Stability against breakup of charges (+2, −1, −1, −1) of masses (10, 1, 1, 1) in a plane

Four point charges move in a continuous plane, with H = Σ pᵢ²/2mᵢ + Σᵢ<ⱼ qᵢqⱼ/rᵢⱼ and ħ = 1. Particles 1 to 4 have charges +2, −1, −1, −1 and masses 10, 1, 1, 1. E is the bottom of the spectrum, at zero total momentum. No exclusion principle is imposed, as if identical particles were bosons or all had different internal states. Labels such as 12 name groups of particles. Is there a bound state, and by how much?

All bounds are rounded outwards (lower ones down, upper ones up), with T and the required −V rounded up. Percentages come from the printed numbers and, except the first trial function's, are rounded down.

By the HVZ theorem the continuum starts at the lowest breakup into two fragments. A trial energy proves binding only against lower bounds on those. A fragment with no attraction counts as 0, and a pair with attraction −g/r and ν = 1/mᵢ + 1/mⱼ has −2g²/ν. Triples are bounded below by a verified local energy (Barta) or by their pairs. Upper bounds come from Gaussians or from their own breakups. Rounded outwards:
12, 13, 14: g = 2, ν = 1.1, energy [−7.2728, −7.2727]
123, 124, 134: [−10.8188, −10.7860], at least 48% below its pair 12

The breakups, up to symmetry, are:
fragments | their charges | energy
123 + 4 | 0, −1 | [−10.8188, −10.7860]
12 + 34 | +1, −2 | [−7.2728, −7.2727]
234 + 1 | −3, +2 | 0
The lowest is 123 + 4.

A first trial function is exp(−Σ aᵢⱼrᵢⱼ²), with a₁₂ = a₁₃ = a₁₄ = 2.2 and the rest zero. Its kinetic energy is Σaν ≈ (3 × 2.2 × 1.1) ≈ 7.26. Each ⟨1/r⟩ is √(2π/Ω), where Ω is the pair's resistance in a network of conductances aᵢⱼ: Ω₁₂ = Ω₁₃ = Ω₁₄ = 0.4545, Ω₂₃ = Ω₂₄ = Ω₃₄ = 0.9091. The potential energy is −6 × 3.718 + 3 × 2.629 ≈ −14.42. The total, about −7.16, is 34% short of −10.8188.

Sums of such Gaussians, symmetrized and with every aᵢⱼ locally optimized as a random search adds terms, under a growing cap on their widths, give in ball arithmetic the upper bounds U. Margins are relative, and rounded down.
Gaussians | U | margin below −10.8188 | below −10.7860 (no proof) | seconds
1 | −9.71 | −10.3% | −9.98% | 0.02
3 | −11.39 | 5.27% | 5.59% | 0.08
8 | −11.63 | 7.49% | 7.82% | 0.3
20 | −11.6870 | 8.02% | 8.35% | 1.1
60 | −11.6950 | 8.09% | 8.42% | 3.6
200 | −11.6954 | 8.10% | 8.43% | 14

U first passes −10.8188 with three Gaussians. The system is bound, by at least 0.876. A separate splitting of H into triples gives E ≥ −12.246, so the binding energy is at most 1.46.

In the last trial state (⟨1/r⟩ is rounded so as to raise the energy, and ⟨r⟩ is uncertified):
pairs | qᵢqⱼ | ⟨1/r⟩ | ⟨r⟩ | ⟨r⟩ of the pair alone
12, 13, 14 | −2 | 5.1104 | 0.468 | 0.275
23, 24, 34 | +1 | 2.4239 | 0.731 | –
Its potential energy is thus V ≤ −23.390, and its kinetic energy is found to be T ≤ 11.026/m₁ + 3.5310/m₂ + 3.5310/m₃ + 3.5310/m₄. For other masses the same state, best dilated, gives E ≤ −V²/(4T). That proves binding if it's below each breakup whose fragments don't have opposite charges, since a 1/r tail binds any that do. For a fragment of three or more, lighter particles keep the lower bound, and ones f times as heavy at worst multiply it by f. For example:
change | T | E ≤ | those breakups ≥ | verdict
m₁ × 0.5 | 12.799 | −10.686 | −10.819 (123 + 4) | undecided
m₁ × 0.9 | 11.819 | −11.572 | −10.819 (123 + 4) | bound
m₁ × 1.1 | 11.596 | −11.794 | −11.901 (123 + 4) | undecided
m₁ × 2 | 11.145 | −12.272 | −21.638 (123 + 4) | undecided
m₂ × 0.5 | 15.227 | −8.982 | −10.819 (123 + 4) | undecided
m₂ × 0.9 | 12.088 | −11.314 | −10.819 (123 + 4) | bound
m₂ × 1.1 | 11.375 | −12.024 | −11.901 (123 + 4) | bound
m₂ × 2 | 9.9301 | −13.773 | −21.638 (123 + 4) | undecided
m₂, m₃ and m₄ × 0.5 | 22.289 | −6.136 | −10.819 (123 + 4) | undecided
m₂, m₃ and m₄ × 0.9 | 12.873 | −10.624 | −10.819 (123 + 4) | undecided
m₂, m₃ and m₄ × 1.1 | 10.733 | −12.743 | −11.901 (123 + 4) | bound
m₂, m₃ and m₄ × 2 | 6.3991 | −21.373 | −21.638 (123 + 4) | undecided
At the original masses it's enough that −V ≥ 22.498 > √(4 × 11.696 × 10.8188). The repulsions add up to at most 7.272 and can only raise thresholds, so they could all be 12% stronger.